Five protons in the 0h11/2 shell with J = 0 and J = 2 pairing: bounds on the lowest I = 19/2 level

Five protons occupy one j = 11/2 orbit, a finite basis of 12 states, as in the simplest model of ¹⁵¹Tm on a ¹⁴⁶Gd core. In MeV,
H = −n₀ − n₂,
where n_J counts the pairs of angular momentum J = 0, 2, …, 10. Bound E, the lowest of the four levels with total spin I = 19/2.

Bounds are rounded outwards (lower ones down, upper ones up). Gaps and percentages come from the printed numbers.

⟨H⟩ depends only on the mean n_J ≥ 0, so minimizing it under any conditions that every state obeys bounds E from below. There are 5·4/2 = 10 pairs, so E ≥ 10·(−1) = −10. Written as a sum over pairs, I² fixes X = 6 n₂ + 20 n₄ + 42 n₆ + 72 n₈ + 110 n₁₀ at I(I + 1) + 5·3·j(j + 1) = 399/4 + 2145/4 = 636. These sum rules give −4.47, at n₂ = 58/13 and n₁₀ = 72/13.

The square of the rank-k multipole operator (k = 2, …, 11) can't be negative. Recoupled into pairs, it is G_k = 5 + 2 Σ R_k(J) n_J ≥ 0, with R_k(J) = −12{11/2 11/2 J; 11/2 11/2 k} (a 6j symbol). With v particles unpaired (the seniority), the quasi-spin Casimir gives n₀ = (5 − v)(9 − v)/24. The levels divide into 1 with v = 3 and 3 with v = 5, so n₀ ≤ 1/2.

Of these 11 inequalities the minimum violates two. Each step imposes the violated one that raises the bound most. Bounds come from the unrounded minima.
1. G₃ = 5 − (6006 n₀ + 3198 n₂ − 1058 n₄ − 2730 n₆ + 294 n₈ + 2574 n₁₀)/3003 is −4.50 there. Imposing G₃ ≥ 0 gives E ≥ −2.92, at n₂ ≈ 2.92, n₆ ≈ 2.37 and n₁₀ ≈ 4.72. In its place, G₁₁ (which was −0.39) would give −4.14.
Now all 11 hold. The linear program's multipliers give a certificate, in which no term after the first is negative in this sector. Using Σ n_J = 10,
H = −653/224 + (3/8) n₀ + (121/312) n₄ + (57/728) n₈ + (11/32) G₃ + (1/112) (X − 636) ≥ −653/224.
Leaving out one group at a time, the linear program falls to −4.47 without the odd-rank G_k, and can spare seniority or the even-rank G_k.

Trial states in this sector bound E from above. The one of seniority 3, with n_J ≈ 0.50, 0.70, 1.15, 1.56, 3.34, 2.75, gives E ≤ −1.20. One of greatest G₂, with n_J ≈ 0.03, 1.64, 1.37, 1.53, 1.64, 3.78, gives E ≤ −1.67. The best I = 19/2 vector in 17 determinants (5 ms), with n_J ≈ 0.02, 1.78, 0.99, 1.66, 1.97, 3.58, gives E ≤ −1.79. The best vector's excess of 1.13 MeV over −2.92 comes from the certificate's terms (multiplier times value in the unrounded state), led by (11/32)·1.67 for G₃ (51%), (121/312)·0.993 for n₄ (34%) and (57/728)·1.97 for n₈ (14%).

For O of the form a†a†a† (T1) or a†a†a (T2), the three-body terms of O†O + OO† ≥ 0 cancel, which leaves 28 matrix conditions on the n_J, of size ≤ 6. Step 1 violates 15, above all T2 at rank 5/2. That one implies −104 n₀ − 50 n₂ + 206 n₄ + 12 n₆ + 70 n₈ − 51 n₁₀ ≥ 0, where step 1 has −358, and this cut alone gives −2.62. With all 28, a minimum (uncertified) has n_J ≈ 0.00, 2.07, 1.00, 1.32, 1.81, 3.80.
conditions | E ≥ | gap | time
sum rules | −4.47 | 305% | <1 ms
linear program | −2.92 | 128% | <1 ms
+ T1 | −2.53 | 84% | 20 ms
+ T2 | −2.08 | 33% | 30 ms
Gaps to the upper bound are shares of the 0.88 MeV of binding below −0.91, the mean energy of all states. So −2.08 ≤ E ≤ −1.79 MeV, with the lower bound from the T2 row, whose own certificate isn't printed.

Adding ⟨H⟩ ≤ −1.79 and extremizing each n_J encloses its mean in the true lowest state.
J | linear program | + T1, T2
0 | 0.00 to 0.50 | 0.00 to 0.50
2 | 1.29 to 2.92 | 1.29 to 2.08
4 | 0.00 to 2.70 | 0.00 to 1.67
6 | 0.00 to 3.82 | 0.78 to 2.27
8 | 0.00 to 7.30 | 1.22 to 4.57
10 | 0.91 to 4.92 | 2.15 to 3.99
An average state has n₂ = 25/33, so the lowest one has at least 1.7 times as many J = 2 pairs.